Weighted clusters for the spin-1/2 ring-exchange model on the Shastry–Sutherland lattice, J = (1, 1), K = 0.5

Spins 1/2 sit on the infinite Shastry–Sutherland lattice (a square lattice with orthogonal diagonal dimers, equivalent to the tiling 3².4.3.4). Its 2D cell has four sites (A1 to A4), and A2(−1,0) is A2 shifted by (−1,0) cells. Each cell's ten bonds form two symmetry classes:
class 1, J₁ = 1: A1–A2, A1–A2(−1,0), A1–A3, A1–A3(0,1), A2–A4, A2–A4(0,1), A3–A4, A3–A4(−1,0) (making a connected net)
class 2, J₂ = 1: A1–A4(−1,1), A2–A3 (making dimers)
H = Σ J Sᵢ·Sⱼ + K Σ R counts each bond once, with K = 0.5 and ħ = 1. Each cell has a term R on the rings A1–A2(−1,0)–A4(−1,0)–A3 and A1–A2–A4(0,1)–A3(0,1). It is the cyclic permutation of the four spins plus its inverse. Bound the ground-state energy per site, e.

Bounds are rounded outwards (lower ones down, upper ones up). Unless stated otherwise, gaps and percentages come from the printed numbers.

Let c₁, c₂ be the means of ⟨S·S⟩ over each class and r that of ⟨R⟩ over the rings. Then e = 2c₁ + 0.5 c₂ + 0.25 r. One bond has S·S = −3/4, 1/4 at total spin 0, 1, with levels −0.75, 0.25. R lies between −2 and 2. Term by term, e ≥ −(5/2) × 0.75 − (1/2) × 1 = −2.3750.

Any state bounds e from above. These repeat a unit along the given cell vectors, perhaps with commuting or disjoint gates on top, so that interval arithmetic can evaluate them on the infinite lattice.
optimized unit | repeated by | e ≤
four unentangled spins | (1,0) (0,1) | −0.375 + 10⁻⁶
one 16-site cluster | (2,0) (1,−2) | −0.5837
one 16-site cluster joined by four 4-site gates | (2,−2) (1,1) | −0.6276

For Anderson's cluster bound, spread one cell's total couplings, 8 for c₁, 2 for c₂ and 1 for r, over the matching terms in a cluster, to make an operator W. Averaged over its symmetry copies, ⟨W⟩ = 4e in the ground state, so e ≥ λ/4 for its lowest eigenvalue λ. The weights can be tuned, and other terms added with weights that cancel over equivalent places, since neither changes that average. These are six of 49 clusters tried with tuned weights, each the best trade-off of bound and simplicity in its size range, except II, picked as a weaker contrast:
I, A1 with four of its five neighbours and two further sites: A1, A2, A3, A2(−1,0), A3(0,1), A4(−1,0), A4(0,1)
II, a class-1 square with four of its eight neighbours: A1, A2, A4(0,1), A3(0,1), A3, A1(1,0), A2(0,1), A4(−1,1)
III, A1 with its five neighbours and three further sites: A1, A4(−1,1), A2, A3, A4, A2(−1,0), A3(0,1), A4(−1,0), A4(0,1)
IV, a class-1 bond with its seven neighbours and two further sites: A1, A2, A3, A4(0,1), A3(0,1), A4, A4(−1,1), A1(1,0), A2(−1,0), A4(−1,0), A3(1,0)
V, a triangle with its eight neighbours and two further sites: A1, A2, A3, A4, A4(−1,1), A2(−1,0), A3(0,1), A4(−1,0), A4(0,1), A1(1,0), A1(0,−1), A2(0,−1), A3(1,0)
VI, a class-2 bond with its six neighbours and eight further sites: A1, A4(−1,1), A2(−1,0), A3(0,1), A2, A3, A2(−1,1), A3(−1,1), A4, A1(−1,1), A2(0,1), A3(−1,0), A1(−1,0), A1(0,1), A4(−1,0), A4(0,1)

The table has certified lower bounds on e, with the number of free weights in brackets. The gap is from a row's best bound to the best trial state's energy, relative to 0.6901, that state's depth below the infinite-temperature energy 0.0625.
cluster | sites | bonds by class | equal weights | tuned weights | added pair terms | added four-site terms | gap | seconds
I | 7 | 8+1 | −1.1031 | −0.9674 (3) | −0.9406 (4) | −0.9405 (5) | 45% | <0.1
II | 8 | 8+4 | −1.0613 | −1.0602 (1) | −1.0263 (2) | −1.0088 (3) | 55% | 0.2
III | 9 | 12+2 | −0.9820 | −0.8668 (6) | −0.8497 (12) | −0.8258 (54) | 29% | 0.4
IV | 11 | 15+3 | −0.9541 | −0.8434 (18) | −0.8259 (43) | not run | 29% | 1
V | 13 | 18+4 | −0.8973 | −0.8121 (11) | −0.8022 (30) | not run | 25% | 2
VI | 16 | 24+5 | −0.8512 | −0.8005 (7) | −0.7922 (20) | not run | 24% | 21
On VI, tuned weights close 23% of the gap from −0.8512 and added pair terms 3.7%. The 7 sites of I beat the 8 of II by 0.0683.

Number the sites of VI from 1 to 16. Each row's terms share its weight evenly.
for | terms | equal weight | mean in a ground state of that W | tuned weight
c₁ | 1–3, 1–4, 2–3, 2–4 | 4/3 | −0.140 | 3.3
c₁ | 1–5, 1–6, 2–7, 2–8 | 4/3 | −0.236 | 1.82
c₁ | 3–13, 3–15, 4–14, 4–16 | 4/3 | −0.111 | 1.5
c₁ | 5–9, 6–9, 7–10, 8–10 | 4/3 | −0.235 | 0.6
c₁ | 5–16, 6–15, 7–14, 8–13 | 4/3 | −0.329 | 0.34
c₁ | 11–14, 11–16, 12–13, 12–15 | 4/3 | −0.329 | 0.44
c₂ | 1–2 | 0.4 | −0.079 | 1.05
c₂ | 3–12, 4–11 | 0.8 | −0.169 | 0.46
c₂ | 5–6, 7–8 | 0.8 | −0.118 | 0.49
r | 1–3–15–6, 1–5–16–4, 13–3–2–8, 14–7–2–4 | 1 | −1.304 | 1
Equal weights let c₁ be −0.329 on 11–14 but −0.111 on the equivalent 3–13. Tuning gives these two terms the weights 0.11 and 0.38, and both means become −0.212 in a mixture of the tuned W's lowest states. For total Sᶻ = 0, 1, 2, 3, 4, W's lowest levels are −3.2020, −3.1863, −3.1458, −3.0011, −2.8364, and no other sector goes below the least of them. With these rounded weights, interval Cholesky factorization proves W ≥ −3.2020, so e ≥ −0.8005.

That optimum still tells apart operators that the lattice makes equivalent. Added terms equalize the sets (a), (b) and (c) in turn, each the best of up to four tried, using seven of the 13 further free weights.
set | added terms | mean just before its turn | weight
(a) | S·S on 1–13, 1–14, 2–15, 2–16 | −0.022 | 0.04
(a) | S·S on 3–5, 3–7, 4–6, 4–8 | 0.001 | 0.24
(a) | S·S on 5–11, 6–12, 7–11, 8–12 | −0.088 | −0.21
(a) | S·S on 9–15, 9–16, 10–13, 10–14 | −0.052 | −0.07
(b) | S·S on 1–7, 1–8, 2–5, 2–6 | −0.002 | 0.39
(b) | S·S on 1–11, 1–12, 2–11, 2–12 | −0.028 | −0.04
(b) | S·S on 5–15, 6–16, 7–13, 8–14 | −0.057 | −0.35
(c) | S·S on 1–9, 2–10 | 0.004 | 0.05
(c) | S·S on 3–4 | 0.019 | 0.11
(c) | S·S on 13–15, 14–16 | −0.058 | −0.16
The ten earlier weights are now 3.59, 1.96, 1.48, 0.48, 0.15, 0.34, 1.15, 0.56, 0.29, 1. With this rounding, W ≥ −3.1764, so e ≥ −0.7941, a gain of 0.0064. With unrounded weights, the three steps bring 46%, 33% and 21% of the gain. The table's −0.7922 comes from a separate certificate, with all 20 free weights tuned to seven decimals.

The best lower bound is the table's entry for VI with added pair terms, whose certificate isn't printed. So −0.7922 ≤ e ≤ −0.6276, which is 0.2526 to 0.4172 below the unentangled state's −0.375. Diagonalizing 20 sites with periods (2,−1) (1,2) gives an uncertified −0.6975.
uncertified mean | optimum of cluster VI | best trial state | difference × coefficient in e
c₁ | −0.2108 | −0.1792 | 0.0632
c₂ | −0.1076 | −0.1073 | 0.0002
r | −1.2669 | −0.8624 | 0.1011
The last column adds up to 0.1645, which differs from cluster VI's gap of 0.1646 owing to rounding.

Retuning cluster V, without added terms, at other values of K gives these bounds, beside its uncertified means:
K | e ≥ | c₁ | c₂ | r
−0.1 | −0.6480 | −0.34 | 0.11 | 0.69
0.1 | −0.6034 | −0.33 | 0.11 | 0.13
0.3 | −0.6890 | −0.22 | −0.14 | −1.18
0.7 | −0.9411 | −0.21 | −0.13 | −1.31
0.9 | −1.0732 | −0.21 | −0.12 | −1.33
1.3 | −1.3433 | −0.20 | −0.10 | −1.36
Used as a trial state at another K, the original ground state has energy e + (0.5 r)(K − 0.5), which can't be below that row's bound. Since e ≤ −0.6276, K = 1.3 gives r ≥ (−1.3433 + 0.6276)/0.4 ≥ −1.790 and K = 0.1 gives r ≤ (−0.6034 + 0.6276)/(−0.2) ≤ −0.121.